One electron on the bare nuclei of C₂HF₅ (SMILES FC(F)C(F)(F)F)

The 8 nuclei of C₂HF₅ are fixed by this idealized Z-matrix, in bohr and degrees:
F1
C2 F1 2.57
F3 C2 2.57 F1 106.3
C4 C2 2.88 F1 111.4 F3 121
F5 C4 2.56 C2 112.6 F1 −59
F6 C4 2.56 C2 111.2 F1 180
F7 C4 2.56 C2 111.2 F1 61
H8 C2 2.07 F1 108.2 F3 −116
One nonrelativistic electron in ℝ³ has H = −½Δ − Σ Zᵢ/rᵢ in atomic units. We enclose the deepest levels of this ion, C₂HF₅⁵⁷⁺.

Bounds are rounded outwards (lower ones down, upper ones up). Percentages come from the printed numbers.

Near a nucleus Z, the other 7 attract by Φ + U₁ + U₂ + …, where the multipole Uₗ has the angular mean square (Mₗrˡ)²/(2l+1), so M₁ is the field. Its 1s level should be near e = −Z²/2 − Φ. Distances are shown rounded, but all sums use them unrounded.
F1: Φ = 6/2.57 + 9/4.11 + 6/4.51 + 9/5.34 + 9/6.73 + 9/5.33 + 1/3.77 ≈ 10.830, so e ≈ −51.330. The fields, 0.91 from C2, 0.53 from F3, 0.32 from F7, 0.32 from F5 and 3 more, combine to M₁ = 2.23; M₂ = 0.488 and M₃ = 0.139.
C2: Φ = 2×9/2.57 + 6/2.88 + 9/4.53 + 2×9/4.49 + 1/2.07 ≈ 15.564, so e ≈ −33.564. The fields, 1.4 from F1, 1.4 from F3, 0.72 from C4, 0.45 from F6 and 3 more, combine to M₁ = 1.33; M₂ = 0.395 and M₃ = 0.429.
F3: Φ = 9/4.11 + 6/2.57 + 6/4.49 + 2×9/5.33 + 9/6.73 + 1/3.77 ≈ 10.839, so e ≈ −51.339. The fields, 0.91 from C2, 0.53 from F1, 0.32 from F6, 0.32 from F5 and 3 more, combine to M₁ = 2.23; M₂ = 0.488 and M₃ = 0.138.
C4: Φ = 9/4.51 + 6/2.88 + 9/4.49 + 3×9/2.56 + 1/4.12 ≈ 16.873, so e ≈ −34.873. The fields, 1.4 from F5, 1.4 from F6, 1.4 from F7, 0.72 from C2 and 3 more, combine to M₁ = 0.184; M₂ = 0.117 and M₃ = 0.540.
F5: Φ = 9/5.34 + 6/4.53 + 9/5.33 + 6/2.56 + 9/4.13 + 9/4.11 + 1/6.31 ≈ 11.564, so e ≈ −52.064. The fields, 0.92 from C4, 0.53 from F7, 0.53 from F6, 0.32 from F3 and 3 more, combine to M₁ = 2.39; M₂ = 0.507 and M₃ = 0.140.
F6: Φ = 9/6.73 + 6/4.49 + 9/5.33 + 6/2.56 + 9/4.13 + 9/4.11 + 1/5.05 ≈ 11.269, so e ≈ −51.769. The fields, 0.92 from C4, 0.53 from F7, 0.53 from F5, 0.32 from F3 and 3 more, combine to M₁ = 2.39; M₂ = 0.530 and M₃ = 0.145.
F7: Φ = 9/5.33 + 6/4.49 + 9/6.73 + 6/2.56 + 2×9/4.11 + 1/5.07 ≈ 11.280, so e ≈ −51.780. The fields, 0.92 from C4, 0.53 from F6, 0.53 from F5, 0.32 from F1 and 3 more, combine to M₁ = 2.39; M₂ = 0.529 and M₃ = 0.145.

Cutting space into disjoint balls and their exterior, with Neumann conditions, lowers every level. For a nucleus alone in a ball of radius d, the slopes of hydrogen's regular s and p solutions at Zd give floors, in units of Z²: F (d = 1) has its first two levels above −0.501×81 and −0.149×81; C (d = 0.7) has its first two levels above −0.522×36 and −0.203×36; H (d = 0.5) has no level under −3.056. In C4's ball the others attract by at most Σ Z/(distance − 0.7) ≈ 9/3.81 + 6/2.18 + 9/3.79 + 3×9/1.86 + 1/3.42, which rounds up to 22.3. The exterior's potential is harmonic, so it is lowest on some ball's surface. For each ball, here are that attraction, the floors under its first two levels, and the floor under the potential on its surface.
ball | others | first | second | surface
F1, F3 | 14.6 | −55.2 | −26.7 | −23.6
C2 | 20.3 | −39.1 | −27.7 | −28.9
C4 | 22.3 | −41.1 | −29.7 | −30.9
F5 | 15.7 | −56.3 | −27.8 | −24.7
F6, F7 | 15.3 | −55.9 | −27.4 | −24.3
H8 | 16.5 | −19.6 | – | −18.5
So at most 7 levels lie under ρ = −30.9, set by C4's surface, and the ground energy is at least −56.3, against −1682 for the united atom.

With that count, Temple's lower bound lies about σ²/(−30.9 − e) under the energy of a trial function with variance σ². A plain 1s has σ² ≈ M₁²/Z² + 9M₂²/2Z⁴ + 45M₃²/Z⁶. The factor 1 + Σ Uₗ(1/(lZ²) + r/((l+1)Z)), over l ≤ L, cancels those multipoles and gains about 9M₁²/4Z⁴ + 15M₂²/2Z⁶ + 525M₃²/8Z⁸.
F1: σ² ≈ 2.23²/81 + 0.488²/1458 + 0.139²/11810 ≈ 0.062, and with every remainder bounded it is at most 0.062, costing 0.062/20.4 = 0.0030. Polarizing gains 0.0017 + 3.4×10⁻⁶ + 2.9×10⁻⁸, and leaves σ² ≤ 0.00027, 2.5×10⁻⁵, 2.2×10⁻⁵ for L = 1, 2, 3.
C2: σ² ≈ 1.33²/36 + 0.395²/288 + 0.429²/1037 ≈ 0.050, and with every remainder bounded it is at most 0.051, costing 0.051/2.66 = 0.019. Polarizing gains 0.0031 + 2.5×10⁻⁵ + 7.2×10⁻⁶, and leaves σ² ≤ 0.00066, 0.00034, 0.00012 for L = 1, 2, 3.
F3: σ² ≈ 2.23²/81 + 0.488²/1458 + 0.138²/11810 ≈ 0.062, and with every remainder bounded it is at most 0.062, costing 0.062/20.4 = 0.0030. Polarizing gains 0.0017 + 3.4×10⁻⁶ + 2.9×10⁻⁸, and leaves σ² ≤ 0.00027, 2.5×10⁻⁵, 2.2×10⁻⁵ for L = 1, 2, 3.
C4: σ² ≈ 0.184²/36 + 0.117²/288 + 0.540²/1037 ≈ 0.0013, and with every remainder bounded it is at most 0.0014, costing 0.0014/3.97 = 0.00035. Polarizing gains 5.9×10⁻⁵ + 2.2×10⁻⁶ + 1.1×10⁻⁵, and leaves σ² ≤ 0.00039, 0.00034, 2.7×10⁻⁵ for L = 1, 2, 3.
F5: σ² ≈ 2.39²/81 + 0.507²/1458 + 0.140²/11810 ≈ 0.071, and with every remainder bounded it is at most 0.071, costing 0.071/21.2 = 0.0033. Polarizing gains 0.0020 + 3.6×10⁻⁶ + 3.0×10⁻⁸, and leaves σ² ≤ 0.00030, 3.2×10⁻⁵, 2.9×10⁻⁵ for L = 1, 2, 3.
F6: σ² ≈ 2.39²/81 + 0.530²/1458 + 0.145²/11810 ≈ 0.071, and with every remainder bounded it is at most 0.071, costing 0.071/20.9 = 0.0034. Polarizing gains 0.0020 + 4.0×10⁻⁶ + 3.2×10⁻⁸, and leaves σ² ≤ 0.00032, 3.2×10⁻⁵, 2.9×10⁻⁵ for L = 1, 2, 3.
F7: σ² ≈ 2.39²/81 + 0.529²/1458 + 0.145²/11810 ≈ 0.071, and with every remainder bounded it is at most 0.071, costing 0.071/20.9 = 0.0034. Polarizing gains 0.0020 + 3.9×10⁻⁶ + 3.2×10⁻⁸, and leaves σ² ≤ 0.00032, 3.2×10⁻⁵, 2.9×10⁻⁵ for L = 1, 2, 3.

Lehmann's method treats the 7 functions together: if (H−λ)(H−ρ) is negative on the span of m of them, m levels lie between λ and ρ. Terms between sites are bounded by Cauchy–Schwarz. This and Ritz's upper bounds take 0.9 s of interval arithmetic. The table has each level's enclosure without polarization, its widths before rounding as L grows, and the best enclosure.
level | near | L=0 | widths at L=1, 2, 3 | best | width/Φ
1 | F5 | [−52.0674, −52.0640] | 1×10⁻⁵, 1×10⁻⁶, 1×10⁻⁶ | [−52.065978, −52.065976] | 2×10⁻⁵%
2 | F7 | [−51.7833, −51.7798] | 2×10⁻⁵, 1×10⁻⁶, 1×10⁻⁶ | [−51.781801, −51.781799] | 2×10⁻⁵%
3 | F6 | [−51.7720, −51.7685] | 2×10⁻⁵, 1×10⁻⁶, 1×10⁻⁶ | [−51.770501, −51.770498] | 3×10⁻⁵%
4 | F3 | [−51.3423, −51.3391] | 1×10⁻⁵, 1×10⁻⁶, 9×10⁻⁷ | [−51.3408982, −51.3408972] | 9×10⁻⁶%
5 | F1 | [−51.3332, −51.3301] | 1×10⁻⁵, 1×10⁻⁶, 9×10⁻⁷ | [−51.3318533, −51.3318522] | 1×10⁻⁵%
6 | C4 | [−34.87350, −34.87314] | 0.0001, 9×10⁻⁵, 7×10⁻⁶ | [−34.873228, −34.873220] | 5×10⁻⁵%
7 | C2 | [−33.584, −33.564] | 0.0002, 0.0001, 4×10⁻⁵ | [−33.56740, −33.56735] | 0.0003%

Only the rounding of the Z-matrix makes Φ differ within {F1, F3} and {F6, F7}, which symmetry would make equivalent. The F levels spread over at least 0.734, from F5 up to F1. The C levels spread over at least 1.30, from C4 up to C2. To more digits C2's e is in [−33.5642678, −33.5642677], so level 7 lies between 0.00308 and 0.00314 below it. The balls' −56.3 was 8.1% too low.